Casimir bounds for a Heisenberg magnet on a graph of eleven sites and 14 bonds

Site i has spin sᵢ and spin vector Sᵢ (ħ = 1). Enclose the lowest eigenvalue E₀ of
  (a) H = S₁·S₂ + 5S₂·S₃ + 2S₂·S₄ + S₂·S₅ + 5S₃·S₆ + 5S₄·S₇ + 5S₅·S₆ + 2S₅·S₇ + 2S₅·S₈ + 5S₆·S₉ + 5S₇·S₁₀ + S₈·S₉ + 2S₈·S₁₀ + 2S₁₀·S₁₁, with spin 1/2 on sites 1, 3, 5, 9, 10 and 11; 5/2 on sites 2, 4, 6, 7 and 8
  (b) H = −S₁·S₂ + S₂·S₃ + S₂·S₄ − S₂·S₅ + 2S₃·S₆ + S₄·S₇ − S₅·S₆ + S₅·S₇ + 2S₅·S₈ + 2S₆·S₉ − S₇·S₁₀ + S₈·S₉ − S₈·S₁₀ + 2S₁₀·S₁₁, with spin 1/2 on sites 1, 2, 4, 6, 7 and 9; 5/2 on sites 3, 5, 8, 10 and 11

(a) Giving each term its own lowest eigenvalue, E₀ ≥ −489/4. Larger blocks can do better, and the addition of angular momenta solves some of them.

If the spins of two groups of sites add up to p ≥ q, the scalar product of their spin vectors is at least −q(p + 1). Allowing stars (a site with some of its neighbours), write H as the sum of the left sides in
  S₁·S₂ ≥ −(1/2)·(7/2) = −7/4
  S₆·S₉ ≥ −7/4
  5S₃·(S₂ + S₆) ≥ −5·(1/2)·6 = −15
  2S₄·(S₂ + S₇) ≥ −2·(5/2)·6 = −30
  S₅·(S₆ + S₇ + S₈) ≥ −(1/2)·(17/2) = −17/4
  S₅·(S₂ + S₆ + S₇ + S₈) ≥ −(1/2)·11 = −11/2
  3S₆·(S₅ + S₉) ≥ −3·1·(7/2) = −21/2
  3S₇·(S₄ + S₁₀) ≥ −3·(5/2)·4 = −30
  S₉·(S₆ + S₈) ≥ −(1/2)·6 = −3
  2S₁₀·(S₇ + S₈ + S₁₁) ≥ −2·(1/2)·(13/2) = −13/2
The shared terms add up: 1 + 3 + 1 = 5 for S₆·S₉; 2 + 3 = 5 for S₄·S₇; 1 + 1 + 3 = 5 for S₅·S₆; 1 + 1 = 2 for S₅·S₇, S₅·S₈; 3 + 2 = 5 for S₇·S₁₀. So E₀ ≥ −433/4 = −108.25. Allowing bipartite blocks (two groups with every bond between them) gains nothing.

For an upper bound, take the state with
  S₃ + S₄ + S₅ + S₉ + S₁₀ (spin 9/2) and S₂ + S₆ + S₇ (spin 15/2) coupled to spin 3 up, with scalar product −153/4 and ⟨S₂ᶻ⟩ = ⟨S₆ᶻ⟩ = ⟨S₇ᶻ⟩ = 17/8, ⟨S₃ᶻ⟩ = ⟨S₅ᶻ⟩ = ⟨S₉ᶻ⟩ = ⟨S₁₀ᶻ⟩ = −3/8, ⟨S₄ᶻ⟩ = −15/8
  S₁ᶻ = −1/2, S₁₁ᶻ = 1/2, S₈ᶻ = 5/2
In a group of sites at its largest spin p, Sᵢ acts as sᵢ/p times the group's spin, and an inner bond gives sᵢsⱼ. The moments follow from a rule: if spins p and q are coupled to total spin S with Sᶻ = S, the first has the mean z component [S(S+1) + p(p+1) − q(q+1)]/(2S + 2). A bond between separate factors of the state gives ⟨Sᵢᶻ⟩⟨Sⱼᶻ⟩. This gives ⟨H⟩ = (−1/2)·(17/8) + 5·(−17/12) + 2·(−85/12) − 17/12 + 5·(−17/12) + 5·(−85/12) + 5·(−17/12) + 2·(−17/12) + 2·(−3/8)·(5/2) + 5·(−17/12) + 5·(−17/12) + (5/2)·(−3/8) + 2·(5/2)·(−3/8) + 2·(−3/8)·(1/2) = −763/8 = −95.375.

Hence −108.25 ≤ E₀ ≤ −95.375, a gap of 13% of the trial energy's depth below the spectrum's mean (at 0).

(b) Term by term, E₀ ≥ −57.

Allowing stars, write H as the sum of the left sides in
  −S₁·S₂ ≥ −1/4
  −S₂·S₅ ≥ −5/4
  −S₅·S₆ ≥ −5/4
  −S₇·S₁₀ ≥ −5/4
  −S₈·S₁₀ ≥ −25/4
  S₅·S₈ ≥ −(5/2)·(7/2) = −35/4
  2S₁₀·S₁₁ ≥ −2·(5/2)·(7/2) = −35/2
  S₂·(S₃ + S₄) ≥ −(1/2)·4 = −2
  2S₆·(S₃ + S₉) ≥ −2·(1/2)·4 = −4
  S₇·(S₄ + S₅) ≥ −2
  S₈·(S₅ + S₉) ≥ −(5/2)·4 = −10
Here 1 + 1 = 2 for S₅·S₈. So E₀ ≥ −109/2 = −54.5. Allowing bipartite blocks gains nothing.

For an upper bound, take the state with
  S₃ and S₁ + S₂ + S₆ (spin 3/2) coupled to spin 1 up, with scalar product −21/4 and ⟨S₁ᶻ⟩ = ⟨S₂ᶻ⟩ = ⟨S₆ᶻ⟩ = −1/4, ⟨S₃ᶻ⟩ = 7/4
  S₇ + S₈ + S₁₀ (spin 11/2) and S₅ + S₉ + S₁₁ (spin 11/2) coupled to spin 0, with scalar product −143/4
  S₄ᶻ = 1/2
This gives ⟨H⟩ = −1/4 − 7/4 + (−1/4)·(1/2) + 2·(−7/4) − 65/44 + 2·(−325/44) − 5/4 − 65/44 − 25/4 + 2·(−325/44) = −365/8 = −45.625.

Hence −54.5 ≤ E₀ ≤ −45.625, a gap of 19% of the trial energy's depth below the spectrum's mean (at 0).